Bounds on ground-state correlations in the Kondo lattice model on the dimerized chain at n = 5/6

Spin-½ electrons move on an infinite one-dimensional lattice with sites A and B in each cell. Each site i also has a localized spin ½, labelled i′. Each cell's bonds, with the far end's cell offset in brackets, are of two types:
  α (strong): A–B, with t = 1
  β (weak): B–A(1), with t = 0.5
Each site has two bonds.

  H = −Σ_bonds t T_ij + Σ_sites J_K S_i·S_i′,

with T_ij = Σ_σ (c†_iσ c_jσ + h.c.), n_i = n_i↑ + n_i↓ and S_i the spin at i. Here J_K = 3. There are n = 5/6 electrons per site, or 5/3 per cell, and e is the ground-state energy per site. What can be proved about ⟨S(A0)·S(A0′)⟩ and ⟨T(B0,A1)⟩ and about other local means, in any ground state averaged over the translations and point symmetries of H? Sites are named by position, so B1 is site B of cell 1.

Bounds and proved ranges are rounded outwards (lower ends down, upper ends up), and a tiny safety margin can shift even round values. Percentages and ratios come from the printed numbers.

Averaging also over spin rotations changes none of the means bounded here. The state's expectation values (moments) have the given density, and obey four more kinds of constraint. Minimizing and maximizing a mean over all symmetric moments that do so is a semidefinite program, whose dual certifies the range.

Positivity: ⟨O†O⟩ ≥ 0 for every O on one bond, and for all linear combinations of the following. Operators are taken from windows: those of radius 0 to 3, counted in bonds, around the site A0 hold 1, 3, 5 and 7 sites. The largest supplies c_i; {b_i, S_i′ c_i}. That of radius 1 supplies S_i; {n_i, n_i², S_i S_i′}; c_i c_i; c†_i c_j; c_i c_j; ñ_i c_j; S_i c_j; c†_i c_j c_j; S_i S_j; c†_i c_j c_k; S_i c_l; ñ_i c_l; S_i b_j. Here a pair i, j is a bond; a triple i, j, k is any three connected sites; l is two bonds from i; ñ_i = n_i − 1; b_iσ = (2n_i,−σ − 1)c_iσ. Adjoints and all spin components are included, and an index may be primed. These involve 724 moments and give e ≥ −2.13224.

Energy: a ground state lies below every trial state. Uncorrelated sites, filled at random so as to minimize just the on-site terms, have energy −1.875. A Fermi sea among frozen local spins in a tripled cell (a net spin of 0.09 per site, densities that differ by up to 0.38 on equivalent sites) gives e ≤ −1.19685. Matrix-product states of bond dimension 16, 40 and 100 give e ≤ −2.12102, −2.12171 and −2.12176, the last with Sᶻ = 1/6 per cell. So the moments' energy is held below −2.12176.

Stationarity: ⟨[H, O]⟩ = 0 for every number-conserving O. A search among O of low degree gave 33 independent equations with no new moments, raising the bound to −2.13116.

Stability: the state is a ground state of H − μN for some chemical potential μ, so ⟨O†[H − μN, O]⟩ ≥ 0. This is imposed for linear combinations of one-site operators from the window of radius 1. Since μ is unknown, they have to conserve N. For Hermitian O it is the sum rule ⟨[O, [H, O]]⟩ ≥ 0, and with d_i = n_i↑ n_i↓ and X_ij = Σ_σ (c†_iσ c_jσ + h.c.) n_i,−σ:
  O = n(A1) gives ⟨T(A1,B1)⟩ + 0.5⟨T(B0,A1)⟩ ≥ 0;
  O = d(A1) gives ⟨X(A1,B1)⟩ + 0.5⟨X(B0,A1)⟩ ≥ 0;
  O = Sᶻ(A1) gives −2⟨S(A1)·S(A1′)⟩ + 0.25⟨T(A1,B1)⟩ + 0.125⟨T(B0,A1)⟩ ≥ 0.

The table has the proved ranges as constraints are added, and then as some are weakened again.
constraints | ⟨S(A0)·S(A0′)⟩ | ⟨T(B0,A1)⟩ | seconds
single bonds and energy | −0.6183 to −0.3857 | 0.220 to 1.286 | 0.1
positivity and energy | −0.6017 to −0.5494 | 0.245 to 0.530 | 2
+ stationarity | −0.5886 to −0.5730 | 0.303 to 0.403 | 2
+ stability | −0.5886 to −0.5730 | 0.303 to 0.403 | 2
all four, with the mean-field ceiling −1.19685 | −0.5896 to −0.1996 | −0.001 to 1.013 | 2
no energy ceiling | −0.5896 to 0.0001 | −0.001 to 1.013 | 2
no energy ceiling and no stability | −0.5896 to 0.2084 | −1.541 to 1.546 | 1
For ⟨S(A0)·S(A0′)⟩, stationarity narrows the range by 70%. With no ceiling it is 38 times as wide, and there stability cuts 26% of the range. For ⟨T(B0,A1)⟩, stationarity narrows the range by 65%. With no ceiling it is 10 times as wide, and there stability cuts 67% of the range.

With all constraints, and P_ij = c†_i↑ c†_i↓ c_j↓ c_j↑ + h.c., the proved ranges are these, beside uncertified values.
mean | bonds apart | proved range | best trial state | mean field
⟨d(A0)⟩ | 0 | 0.0163 to 0.0239 | 0.0194 | 0.1110
⟨T(B0,A1)⟩ | 1 | 0.303 to 0.403 | 0.332 | 0.557
⟨T(A0,B0)⟩ | 1 | 0.551 to 0.608 | 0.573 | 1.322
⟨T(B0,B1)⟩ | 2 | −0.164 to −0.001 | −0.079 | 0.143
⟨S(A0)·S(A0′)⟩ | 0 | −0.5886 to −0.5730 | −0.5842 | −0.1322
⟨S(B0′)·S(A1′)⟩ | 1 | −0.055 to 0.061 | 0.022 | −0.108
⟨S(B0)·S(A1)⟩ | 1 | −0.031 to 0.012 | −0.005 | −0.059
⟨S(A0)·S(B0)⟩ | 1 | −0.045 to −0.023 | −0.033 | −0.198
⟨S(A0′)·S(B0′)⟩ | 1 | −0.040 to 0.014 | −0.007 | −0.086
⟨S(B0′)·S(B1′)⟩ | 2 | −0.178 to 0.153 | −0.0005 | 0.033
⟨S(B0)·S(B1)⟩ | 2 | −0.056 to 0.055 | 0.001 | 0.011
⟨n(A0) n(B0)⟩ | 1 | 0.621 to 0.655 | 0.636 | 0.473
⟨n(B0) n(A1)⟩ | 1 | 0.626 to 0.712 | 0.664 | 0.632
⟨n(B0) n(B1)⟩ | 2 | 0.598 to 0.756 | 0.674 | 0.670
⟨P(B0,A1)⟩ | 1 | −0.011 to 0.028 | 0.006 | 0.036
⟨P(A0,B0)⟩ | 1 | 0.022 to 0.043 | 0.032 | 0.194

The sign of the spin correlation is antiferromagnetic for ⟨S(A0)·S(A0′)⟩ and ⟨S(A0)·S(B0)⟩, and left open for ⟨S(B0′)·S(A1′)⟩, ⟨S(B0)·S(A1)⟩, ⟨S(A0′)·S(B0′)⟩, ⟨S(B0′)·S(B1′)⟩ and ⟨S(B0)·S(B1)⟩. The ranges prove, for instance, ⟨T(A0,B0)⟩ > ⟨T(B0,A1)⟩. They exclude the mean-field value of 12 of these means. The energy itself is known to 3.8% of the 0.24676 gained over the uncorrelated sites: −2.13116 ≤ e ≤ −2.12176.